How much charge puts NeLi¹²⁺'s 1sσ level at −78.125?

An electron in ℝ³ has H = −½Δ − λ(10/r_A + 3/r_B) in atomic units, with A and B fixed 0.4 apart. 1sσ is the lowest level with axial angular momentum 0. We enclose the coupling λ at which its energy is −78.125.

Bounds are rounded outwards (lower ones down, upper ones up), and the denominator ⟨P·WP⟩ is rounded down. Gaps come from the printed bounds.

Put ξ = (r_A+r_B)/0.4, η = (r_B−r_A)/0.4 and ψ = e^(−2.5ξ)P(ξ,η). Times 2r_Ar_B, the equation becomes LP = λWP, with W = 5.2ξ + 2.8η ≥ 2.4 and
LP = −(ξ²−1)(P_ξξ − 5P_ξ) − 2ξ(P_ξ − 2.5P) − (1−η²)(P_ηη − 6.25P) + 2ηP_η.
L is symmetric for the weight e^(−5ξ), under which ξ and η are independent, with ⟨ξ⟩ = 6/5, ⟨ξ²⟩ = 37/25, ⟨η²⟩ = 1/3, ⟨η⁴⟩ = 1/5, ⟨η⁶⟩ = 1/7, ⟨η⁸⟩ = 1/9, ⟨η¹⁰⟩ = 1/11 and ⟨η¹²⟩ = 1/13.

λ is the lowest eigenvalue of this problem, and Temple's bound needs a floor ρ under the second. The values of 1/λ are the eigenvalues of the attraction relative to −½Δ + 78.125. For one charge Z they are (2/25)Z times 1 (once), 1/2, 1/3, …, from hydrogen's levels at m = 0. By Weyl's inequality, the sum's second is at most A's second plus B's first. So 1/λ₂ ≤ (4/5)(1/2) + (6/25)(1), and ρ = 25/16 will do. Adding the two top ones already gives λ ≥ 25/26.

L acts as
L(1) = 6.25 + 5ξ − 6.25η²,
L(η) = 8.25η + 5ξη − 6.25η³,
L(η²) = −2 + 12.25η² + 5ξη² − 6.25η⁴,
L(η³) = −6η + 18.25η³ + 5ξη³ − 6.25η⁵,
L(η⁴) = −12η² + 26.25η⁴ + 5ξη⁴ − 6.25η⁶,
so P = 2 + 4η + 5η² + 5η³ + 2η⁴ has LP = 2.5 + 10ξ + 3η + 20ξη + 24.75η² + 25ξη² + 66.25η³ + 25ξη³ + 21.25η⁴ + 10ξη⁴ − 31.25η⁵ − 12.5η⁶ and WP = 10.4ξ + 5.6η + 20.8ξη + 11.2η² + 26ξη² + 14η³ + 26ξη³ + 14η⁴ + 10.4ξη⁴ + 5.6η⁵.
Then ⟨P·LP⟩/⟨P·WP⟩ ≈ 371.042/314.987, the mean, is between 1.1779 and 1.178, so λ ≤ 1.178. The residual f = LP − 1.18WP is
2.5 − 2.272ξ − 3.608η − 4.544ξη + 11.534η² − 5.68ξη² + 49.73η³ − 5.68ξη³ + 4.73η⁴ − 2.272ξη⁴ − 37.858η⁵ − 12.5η⁶.
Averaged over η, f² is about 71.997 − 114.60ξ + 48.359ξ², and its exact coefficients give ⟨f²⟩ ≤ 6.05. The variance is at most ⟨f²/W⟩/⟨P·WP⟩, and W ≥ 2.4 puts that under 6.05/(2.4×314.987) ≤ 0.00801. Temple's bound, mean − variance/(ρ − mean), is λ ≥ 1.1779 − 0.00801/(25/16 − 1.178) ≥ 1.157.

Goerisch's device recovers what W ≥ 2.4 wastes: for any polynomial w, ⟨f²/W⟩ ≤ 2⟨fw⟩ − ⟨Ww²⟩ + ⟨(f−Ww)²⟩/2.4. From 2.53 at w = 0, the best w of degrees (0,1) in ξ and η gives 2.51 (λ ≥ 1.1571), (1,2) gives 1.84 (λ ≥ 1.1627), (1,4) gives 1.16 (λ ≥ 1.1683), (2,6) gives 0.839 (λ ≥ 1.1709) and (4,8) gives 0.837 (λ ≥ 1.1709).

At w = 0, dropping any term but the 2 from 2 + 4η + 5η² + 5η³ + 2η⁴ leaves [0.53, 1.26] without 4η, [0.20, 1.28] without 5η², [0.64, 1.24] without 5η³ and [1.04, 1.19] without 2η⁴.

Lehmann's method maximizes Temple's bound over all P of given degrees in ξ and η, still with ρ = 25/16. The small w has the same degrees as P, and the large w, which the gap refers to, one more in ξ and two more in η. Each row raises whichever degree turns out to help more.
degrees | λ ≥ (small w) | λ ≥ (large w) | λ ≤ | gap/λ | time
(0,0) | none | none | 1.630 | – | 1 ms
(0,1) | none | 0.677 | 1.315 | 54% | 3 ms
(0,2) | 0.954 | 1.079 | 1.204 | 11% | 4 ms
(0,3) | 1.128 | 1.155 | 1.181 | 2.2% | 6 ms
(0,4) | 1.1651 | 1.1727 | 1.1775 | 0.41% | 8 ms
(0,5) | 1.1704 | 1.1752 | 1.1773 | 0.18% | 20 ms
(1,5) | 1.17616 | 1.17646 | 1.17672 | 0.022% | 30 ms
(1,6) | 1.176575 | 1.176664 | 1.176706 | 0.0036% | 50 ms
(2,6) | 1.176674 | 1.176688 | 1.176702 | 0.0012% | 0.1 s

By scaling, charges 10 and 3 at the distance 0.4λ have the energy (−78.125)/λ². By the virial theorem, distance times energy falls as they part, so NeLi¹²⁺ at 0.4 has 1sσ above (−78.125)/1.176688 ≥ −66.40.